Frustrated array of π junctions on the pyrochlore lattice: moment bootstrap

On the infinite pyrochlore lattice (corner-sharing tetrahedra), each site has a phase θ and an integer charge n = −i∂/∂θ. A site has 6 neighbours. With θ_ij = θ_i − θ_j,
H = ½ Σ n_i² + (1/8) Σ_⟨ij⟩ cos θ_ij.
Bound the ground-state energy per site, e.

Bounds and proved ranges are rounded outwards (lower ends down, upper ends up). Gaps come from the rounded bounds.

A first lower bound is an uncertainty relation. Let C + iS = −(1/8) Σ_j exp i(θ − θ_j) around a site, so that C² + S² ≤ 9/16. For A = n − i(2/3)S, A†A ≥ 0 reads n² ≥ (2/3)C − (4/9)S². A site's energy is at least ½n² − ½C ≥ (2/9)C² − (1/6)C − 1/8, so e ≥ −5/32.

Trial states give the upper bounds 0 from mean-field theory, which has n = 0; −0.00928 from a product of clusters of 4 sites.

The bootstrap works with the moments of a large periodic lattice's ground state, which stays a ground state when averaged over the space group, complex conjugation, the global phase and (θ, n) → (−θ, −n). Let 1 be a neighbour of site 0, with a prime for another such neighbour, and average over the choices. Products are Weyl-ordered. Then
e = ½⟨n²⟩ + (3/8)⟨cos(θ₀ − θ₁)⟩.
Minimizing this under constraints that the ground state obeys gives a lower bound. For any operators O, the matrix ⟨O†O′⟩ is positive (positivity), and ⟨[H, O]⟩ = 0 (stationarity). As no O can lower the energy, the matrix G(O, O′) = ½⟨O†[H, O′] + O′†[H, O]⟩ is positive too (stability). For example,
⟨[H, n₀ exp i(θ₀ − θ₁)]⟩ = 1/16 + (5/16)⟨cos(θ₁ − θ₁′)⟩ − ⟨n₀n₁ cos(θ₀ − θ₁)⟩ + ⟨n₀² cos(θ₀ − θ₁)⟩ − (1/16)⟨cos(2θ₀ − 2θ₁)⟩ − (5/16)⟨cos(2θ₀ − θ₁ − θ₁′)⟩ = 0
G(n, n) = −(3/8)⟨cos(θ₀ − θ₁)⟩
G(exp(iθ), exp(iθ)) = 1/2
G(n exp(iθ), n exp(iθ)) = 1/8 + (3/2)⟨n²⟩ − (3/8)⟨cos(θ₀ − θ₁)⟩
G(exp(iθ), n exp(iθ)) = 1/4 + ⟨n²⟩

The first rung is positivity for the operators 1, n₀, and n_j and exp ±iθ_0j for the 6 neighbours j of site 0. Later rungs add stationarity and stability, which grow with the moments in use, and these groups of operators (not counting any that the first rung has):
phases (25 operators): exp iθ within two steps
far (66 operators): n and exp iθ_ij on bonds with an end within one step
two-step (66 operators): exp iθ_ik for two-step paths ijk that contain site 0
doubles (12 operators): exp 2iθ_ij on bonds at site 0
kicks (38 operators): exp iθ_i times 1, n_i, n_j or exp iθ_ij on the same bonds
currents (24 operators): n_i exp ±iθ_ij there
Each dual certificate is checked in interval arithmetic. Its residual is controlled by a priori bounds from ⟨n²⟩ ≤ 0.76, which holds because e is at most the energy of n = 0.

Each row keeps the earlier constraints. Where there was a choice, the first column shows the gap that each candidate would leave, and the best was taken. Gaps to −0.00928 are relative to the best trial state's gain over the state n = 0, which is 0.00928.
gap if added | added | moments | largest matrix | e ≥ | gap | seconds (other candidates excluded)
– | first rung | 11 | 20 | −0.04216 | 354% | 0.02
phases 354%, far 336%, two-step 251%, doubles 354%, kicks 150%, currents 153%, stationarity 354%, stability 354% | kicks | 33 | 38 | −0.02319 | 150% | 0.04
phases 150%, far 150%, two-step 150%, doubles 150%, currents 150%, stationarity 147%, stability 150% | stationarity | 33 | 38 | −0.02295 | 147% | 0.04
phases 147%, far 147%, two-step 147%, doubles 147%, currents 142%, stability 142% | currents | 44 | 44 | −0.02245 | 142% | 0.07
phases 142%, far 140%, two-step 134%, doubles 141%, stability 129% | stability | 132 | 44 | −0.02123 | 129% | 0.3
phases 125%, far 127%, two-step 120%, doubles 127% | two-step | 318 | 110 | −0.02039 | 120% | 1
phases 120%, far 120%, doubles 119% | doubles | 370 | 122 | −0.02030 | 119% | 2
phases 119%, far 119% | phases | 452 | 122 | −0.02028 | 119% | 2
– | far | 677 | 176 | −0.02027 | 118% | 5
The last rung has 68 stationarity equations. Its gap is 137% without currents, 131% without stability, 122% without two-step, 121% without stationarity, 119% without doubles, 119% without phases, 119% without kicks and 119% without far.

Some optimal moments of the first and last rungs follow. They are uncertified, and quantities at an optimum use their unrounded values. Extremizing a moment on the last rung, with the energy held below the best trial state's, proves a range for it. A dash marks a first-rung moment that isn't in e, or a range that wasn't calculated.
moment | first rung | last rung | proved range
⟨n²⟩ | 0.044 | 0.038 | 0.023 to 0.084
⟨cos(θ₀ − θ₁)⟩ | −0.171 | −0.104 | −0.137 to −0.068
⟨n₀n₁⟩ | – | −0.006 | −0.019 to 0.017
⟨cos(2θ₀ − 2θ₁)⟩ | – | 0.011 | –
At the last optimum, G(exp(iθ), n exp(iθ))² ≤ G(exp(iθ), exp(iθ)) G(n exp(iθ), n exp(iθ)) reads 0.288² ≤ 0.500 × 0.221. In all, −0.02027 ≤ e ≤ −0.00928. Fitted to the last rung's moments, the operator A ≈ n₀ + 0.12i Σ_j sin θ_0j + 0.015i Σ_j sin 2θ_0j has ⟨A†A⟩ = 0.00025 before rounding, against 0.038 for its first term alone, so its square is a nearly tight constraint.

With kicks, stationarity, currents, stability and two-step added, at other Josephson couplings:
factor | e ≥ | trial state's e | ⟨n²⟩
1/4 | −0.00140 | −0.00068 | 0.0024 to 0.0052
1/2 | −0.0054 | −0.0025 | 0.008 to 0.023
2 | −0.072 | −0.030 | 0.04 to 0.24
4 | −0.22 | −0.10 | 0.09 to 0.50